Casimir bounds for Cr₃Ni₂Cu₂ as a three-bladed propeller of triangles

Sites 1, 6, 7 are Cr³⁺ (s = 3/2); sites 2, 4 are Ni²⁺ (s = 1); sites 3, 5 are Cu²⁺ (s = 1/2). H = Σ J Sᵢ·Sⱼ over 9 bonds (model values, cm⁻¹):
J = 20 on 1–2, 1–3, 1–4, 1–5, 2–3, 4–5
J = 16 on 1–6, 1–7, 6–7
Bound E₀, the lowest of its 2304 energies, by splitting H into solvable pieces.

Bounds are rounded outwards (lower ones down, upper ones up). Gaps, the slack and its shares come from the printed numbers.

If H is a sum of pieces, E₀ is at least the sum of their lowest eigenvalues. S(A) sums the spins on the sites A, so S(A)² = Σ s(s+1) + 2Σ Sᵢ·Sⱼ. Two such spins of sizes a and b, coupled to c (written a ⊗ b → c), have S(A)·S(B) = [c(c+1) − a(a+1) − b(b+1)]/2. Images are under the 4 symmetries generated by (6 7) and (2 4)(3 5).

Minimizing each bond, E₀ ≥ −2×20×1×(3/2 + 1) − 2×20×(1/2)×(3/2 + 1) − 3×16×(3/2)×(3/2 + 1) − 2×20×(1/2)×(1 + 1) = −370. That would need S₁·S(2…7) = −2×2.5 − 2×1.25 − 2×3.75 = −15, below its minimum −10.5.

A star is a site with some of its neighbours. A linear program shares the couplings among stars:
  10 S₁·S(2…7) ≥ −10×(3/2)×(6 + 1) = −105
  10 S₂·S(1,3) ≥ −10×1×(2 + 1) = −30; likewise S₄·S(1,5)
  10 S₃·S(1,2) ≥ −10×(1/2)×(5/2 + 1) = −17.5; likewise S₅·S(1,4)
  6 S₆·S(1,7) ≥ −6×(3/2)×(3 + 1) = −36; likewise S₇·S(1,6)
  4 S₆·S₇ ≥ −4×(3/2)×(3/2 + 1) = −15
Pairs in several pieces get their full J: 2×10 = 20 on 1–2, 1–3, 2–3; 10 + 6 = 16 on 1–6; 2×6 + 4 = 16 on 6–7 (and pairs equivalent by symmetry). So E₀ ≥ −105 − 2×30 − 2×17.5 − 2×36 − 15 = −287. No weights do better: ⟨Sᵢ·Sⱼ⟩ = −2.125 on 1–2, 1–4; −0.875 on 1–3, 1–5, 2–3, 4–5; −2.25 on 1–6, 1–7; −3.75 on 6–7 obeys all such inequalities at this energy. But it makes S(1,6,7)² = 11.25 + 2×(−2×2.25 − 3.75) = −5.25, below its minimum 0.75.

Adding triangles:
  10 S(1,2,3)² ≥ 0; likewise S(1,4,5)²
  8 S(1,6,7)² ≥ 8×(1/2)×(3/2) = 6
Subtract the squares' s(s+1) terms, 44×3.75 + 20×2 + 20×0.75 = 220. So E₀ ≥ 6 − 220 = −214.

S(A)², S(B)² and S(A)·S(B) commute, so mixed pieces are solvable too, bonded or not:
  16.6 S₁·S(2…7) + 3.35 S(2…7)² is least at 3/2 ⊗ 3 → 3/2: 16.6×(−6) + 3.35×12 = −59.4
  −0.6 S(6,7)·S(1…5) + 0.1 S(6,7)² + 1.7 S(1…5)² is least at 1 ⊗ 1/2 → 3/2: −0.6×0.5 + 0.1×2 + 1.7×0.75 = 1.175
  −10.1 S(2,3)·S(4,5) + 3.4 S(2,3)² + 3.4 S(4,5)² is least at 1/2 ⊗ 1/2 → 1: −10.1×0.25 + 3.4×0.75 + 3.4×0.75 = 2.575
  −6.1 S(2,3)·S(6,7) + 1.55 S(2,3)² + 2.275 S(6,7)² is least at 3/2 ⊗ 2 → 7/2: −6.1×3 + 1.55×3.75 + 2.275×6 = 1.1625 [2 images]
Pairs in several pieces get their full J: 16.6 + 3.4 = 20 on 1–2, 1–3; 16.6 − 0.6 = 16 on 1–6; 6.8 + 6.7 + 3.4 + 3.1 = 20 on 2–3; 6.7 + 3.4 − 10.1 = 0 on 2–4, 2–5, 3–5; 6.7 − 0.6 − 6.1 = 0 on 2–6, 3–6; 6.7 + 2×4.55 + 0.2 = 16 on 6–7 (and pairs equivalent by symmetry). Subtract the squares' s(s+1) terms, 17.7×3.75 + 20×2 + 20×0.75 = 121.375. So E₀ ≥ −59.4 + 1.175 + 2.575 + 2×1.1625 − 121.375 = −174.7.

Any state's mean energy bounds E₀ from above. A collinear state with 2…6 down frustrates 1–7, 2–3, 4–5 and gives −2×36 − 2×30 − 2×15 + 2×10 + 36 = −106. In a coupled state Sᵢ acts as gᵢS(A) (projection theorem), with g = 1 at first. Joining A to B adds the energy K times the product S(A)·S(B), where K = Σ J gᵢgⱼ over the bonds between them:
  Align S(2,3,4,5) to 3: g = 1/6 for s = 1/2 and 1/3 for s = 1, inner bonds 2×20×0.5 = 20.
  S₆ with S₇, 3/2 ⊗ 3/2 → 1: product (2 − 3.75 − 3.75)/2 = −2.75, K = 16, energy −44; g scales by 1/2 and 1/2.
  S(2,3,4,5) with S(6,7), 3 ⊗ 1 → 4: product (20 − 12 − 2)/2 = 3, K = 0, energy 0; g scales by (12 + 3)/20 = 3/4 and 1/4.
  S₁ with S(2…7), 3/2 ⊗ 4 → 5/2: product (8.75 − 3.75 − 20)/2 = −7.5, K = 2×20×(1/4) + 2×20×(1/8) + 2×16×(1/8) = 19, energy −142.5.
So E₀ ≤ 20 − 44 − 142.5 = −166.5, with S = 5/2.

method | certified E₀ | relative gap to −166.69
9 bonds | ≥ −370.00 | 122%
+ 63 stars | ≥ −287.00 | 72%
+ 3 triangles | ≥ −214.00 | 28%
5 pieces as above | ≥ −174.70 | 4.8%
best mixed pieces found (0.1 s) | ≥ −174.62 | 4.8%
SDP, ⟨O†O⟩ ≥ 0 for O linear in the spins (10 moments, <0.1 s) | ≥ −220.01 | 32%
SDP, O quadratic (79 moments, <0.1 s) | ≥ −171.59 | 2.9%
collinear | ≤ −106.00 | 36%
coupled | ≤ −166.50 | 0.11%
diagonalization (blocks ≤ 90, <0.1 s) | −166.70 to −166.69 | 0

Uncertified ⟨Sᵢ·Sⱼ⟩, averaged over images, in the ground state (coupled state in brackets): −1.91 (−1.88) on 1–2, −0.95 (−0.94) on 1–3, −0.89 (−0.94) on 1–6, 0.50 (0.50) on 2–3, −2.75 (−2.75) on 6–7. The last split's slack, −166.69 + 174.7 = 8.01, divides among its pieces by how far their means in that state (from unrounded correlations) exceed their minima:
piece | mean | minimum | share with images
−0.6 S(6,7)·S(1…5) + 0.1 S(6,7)² + 1.7 S(1…5)² | 6.8 | 1.175 | 70%
16.6 S₁·S(2…7) + 3.35 S(2…7)² | −57.4 | −59.4 | 25%
−10.1 S(2,3)·S(4,5) + 3.4 S(2,3)² + 3.4 S(4,5)² | 2.78 | 2.575 | 3%
−6.1 S(2,3)·S(6,7) + 1.55 S(2,3)² + 2.275 S(6,7)² | 1.245 | 1.1625 | 2%

Diagonalization finds S = 5/2 for the ground state. It puts other total spins, led by 3/2, above −166.21, so at least 0.48 cm⁻¹ higher.